The best order of 8 unequal ions in a linear harmonic trap

8 classical particles move on the x axis: 1 of kind A (charge q = 1, trap energy 0.5x²), 4 of kind B (charge q = 4, trap energy 2x²), 2 of kind C (charge q = 6, trap energy 3x²) and 1 of kind D (charge q = 9, trap energy 4.5x²). A pair at distance r adds qq′/r. Find the order in the ground state, and enclose its energy E₀.

Bounds, including the cost of other orders, are rounded outwards (lower ones down, upper ones up), and the closest rival's energy down and its slack up. Percentages come from the printed bounds.

Clusters first. Write each trap energy as kx²/2. The k total 38, so Lagrange's identity bounds the trap energy below by Σ_pairs kk′r²/76, and each pair can be minimized alone.
pair | number | energy | best r | minimum
AB | 4 | (1/19)r² + 4/r | 3.362 | 1.78467
AC | 2 | (3/38)r² + 6/r | 3.362 | 2.67700
AD | 1 | (9/76)r² + 9/r | 3.362 | 4.01550
BB | 6 | (4/19)r² + 16/r | 3.362 | 7.13866
BC | 8 | (6/19)r² + 24/r | 3.362 | 10.70799
BD | 4 | (9/19)r² + 36/r | 3.362 | 16.06199
CC | 1 | (9/19)r² + 36/r | 3.362 | 16.06199
CD | 2 | (27/38)r² + 54/r | 3.362 | 24.09298
So E₀ ≥ 273.49. The sum of a triple's three such pair energies has the minimum (certified as below) ABB 11.471 (×6), ACB 16.029 (×8), ADB 22.804 (×4), ACC 22.596 (×1), ADC 32.103 (×2), BBB 23.894 (×4), BCB 31.480 (×12), BDB 42.599 (×6), BCC 41.513 (×4), BDC 55.546 (×8), CDC 70.829 (×1). Each pair lies in 6 triples, and dividing the total by 6 gives E₀ ≥ 297.54. The 70 clusters of 4, divided by 15, give 317.93. The 56 clusters of 5, divided by 20, give 334.54.

In a fixed order each pair energy is convex in x′ − x, so it lies above its tangent at trial positions, a constant force qq′/r². The particles then decouple. With G the net force on one from the others, minimizing kx²/2 − Gx gives E ≥ E_trial − Σ (kx − G)²/(2k) for that whole order. Take ABBCDCBB at −4.99, −3.87, −2.66, −1.42, 0.11, 1.66, 2.94, 4.22. For each later particle, a row gives the distance, the pair energy and the force on that particle.
A₁ | 1.12, 3.571, 3.1888 | 2.33, 1.717, 0.7368 | 3.57, 1.681, 0.4708 | 5.1, 1.765, 0.346 | 6.65, 0.902, 0.1357 | 7.93, 0.504, 0.0636 | 9.21, 0.434, 0.0472
B₂ | 1.21, 13.223, 10.9282 | 2.45, 9.796, 3.9983 | 3.98, 9.045, 2.2727 | 5.53, 4.34, 0.7848 | 6.81, 2.349, 0.345 | 8.09, 1.978, 0.2445
B₃ | 1.24, 19.355, 15.6087 | 2.77, 12.996, 4.6918 | 4.32, 5.556, 1.286 | 5.6, 2.857, 0.5102 | 6.88, 2.326, 0.338
C₄ | 1.53, 35.294, 23.0681 | 3.08, 11.688, 3.7949 | 4.36, 5.505, 1.2625 | 5.64, 4.255, 0.7545
D₅ | 1.55, 34.839, 22.4766 | 2.83, 12.721, 4.495 | 4.11, 8.759, 2.1312
C₆ | 1.28, 18.75, 14.6484 | 2.56, 9.375, 3.6621
B₇ | 1.28, 12.5, 9.7656
particle | G | kx | slack
A₁ | −4.9889 | −4.99 | 6.1×10⁻⁷
B₂ | −15.3847 | −15.48 | 0.0011
B₃ | −10.7697 | −10.64 | 0.0021
C₄ | −8.8022 | −8.52 | 0.0066
D₅ | 1.2758 | 0.99 | 0.0045
C₆ | 10.1675 | 9.96 | 0.0036
B₇ | 11.5591 | 11.76 | 0.0050
B₈ | 16.9431 | 16.88 | 0.00050
The rows' pair energies sum to 10.574 + 40.731 + 43.09 + 56.742 + 56.319 + 28.125 + 12.5, and the trap adds 123.830. The minimum for ABBCDCBB is therefore in [371.887, 371.912].

trial for ABBCDCBB | lower | upper | gap/E₀
equal spacing 1.3 from −5.05, matched to the equilibrium | 340 | 376 | 9.7%
equilibrium rounded to 0.1 | 368.7 | 372.2 | 0.94%
equilibrium rounded to 0.01 | 371.887 | 371.912 | 0.0067%
equilibrium rounded to 0.001 | 371.90885 | 371.90906 | 5.6×10⁻⁵%
Measured from the final upper bound, the cluster bounds leave 26%, 20%, 15% and 10%.

The closest rival, ABBDCCBB, taken at −4.96, −3.84, −2.61, −1.16, 0.36, 1.7, 2.96, 4.24, has the unbalanced forces −0.035, 0.227, −0.252, −0.132, 0.312, −0.177, 0.108, −0.012, so it can't go below its energy less its slack, 372.215 − 0.029 = 372.186. Certifying all 420 orders (up to reflection) at their equilibria, in interval arithmetic, took 0.9 s. The table has the lowest 14 and the highest two.
rank | order | spacings | E, at least
1 | ABBCDCBB | 1.12, 1.21, 1.24, 1.54, 1.55, 1.27, 1.28 | 371.90904
2 | ABBDCCBB | 1.13, 1.22, 1.45, 1.53, 1.34, 1.26, 1.28 | 372.213
3 | ABCCDBBB | 1.13, 1.40, 1.39, 1.53, 1.38, 1.10, 1.27 | 372.292
4 | ABCBDCBB | 1.13, 1.39, 1.21, 1.36, 1.55, 1.27, 1.28 | 372.381
5 | ABBCCDBB | 1.12, 1.20, 1.23, 1.32, 1.53, 1.49, 1.30 | 372.430
6 | ABBCDBCB | 1.12, 1.20, 1.24, 1.53, 1.37, 1.24, 1.48 | 372.523
7 | ABCDCBBB | 1.14, 1.41, 1.61, 1.52, 1.18, 1.09, 1.26 | 372.556
8 | ABBBDCCB | 1.12, 1.19, 1.07, 1.36, 1.53, 1.42, 1.49 | 372.583
9 | ABCDBCBB | 1.14, 1.41, 1.60, 1.34, 1.17, 1.26, 1.28 | 372.727
10 | ABBDCBCB | 1.13, 1.22, 1.45, 1.52, 1.16, 1.22, 1.47 | 372.94
11 | ABCBDBCB | 1.13, 1.39, 1.21, 1.35, 1.36, 1.24, 1.48 | 373.00
12 | ABCBCDBB | 1.13, 1.38, 1.20, 1.15, 1.52, 1.49, 1.30 | 373.02
13 | ABBBCDCB | 1.11, 1.19, 1.05, 1.16, 1.52, 1.64, 1.50 | 373.05
14 | BABCDCBB | 0.86, 0.80, 1.23, 1.53, 1.55, 1.27, 1.28 | 373.06
419 | CCBABBBD | 1.54, 1.14, 0.63, 0.63, 0.94, 0.99, 1.46 | 384.44
420 | CCBBABBD | 1.54, 1.15, 0.94, 0.63, 0.63, 0.98, 1.46 | 384.46
The first equilibrium's energy is at most 371.90905. So 371.90904 ≤ E₀ ≤ 371.90905, and the ground state is ABBCDCBB. Any inequivalent order costs at least 0.30 more, about 0.081% of E₀.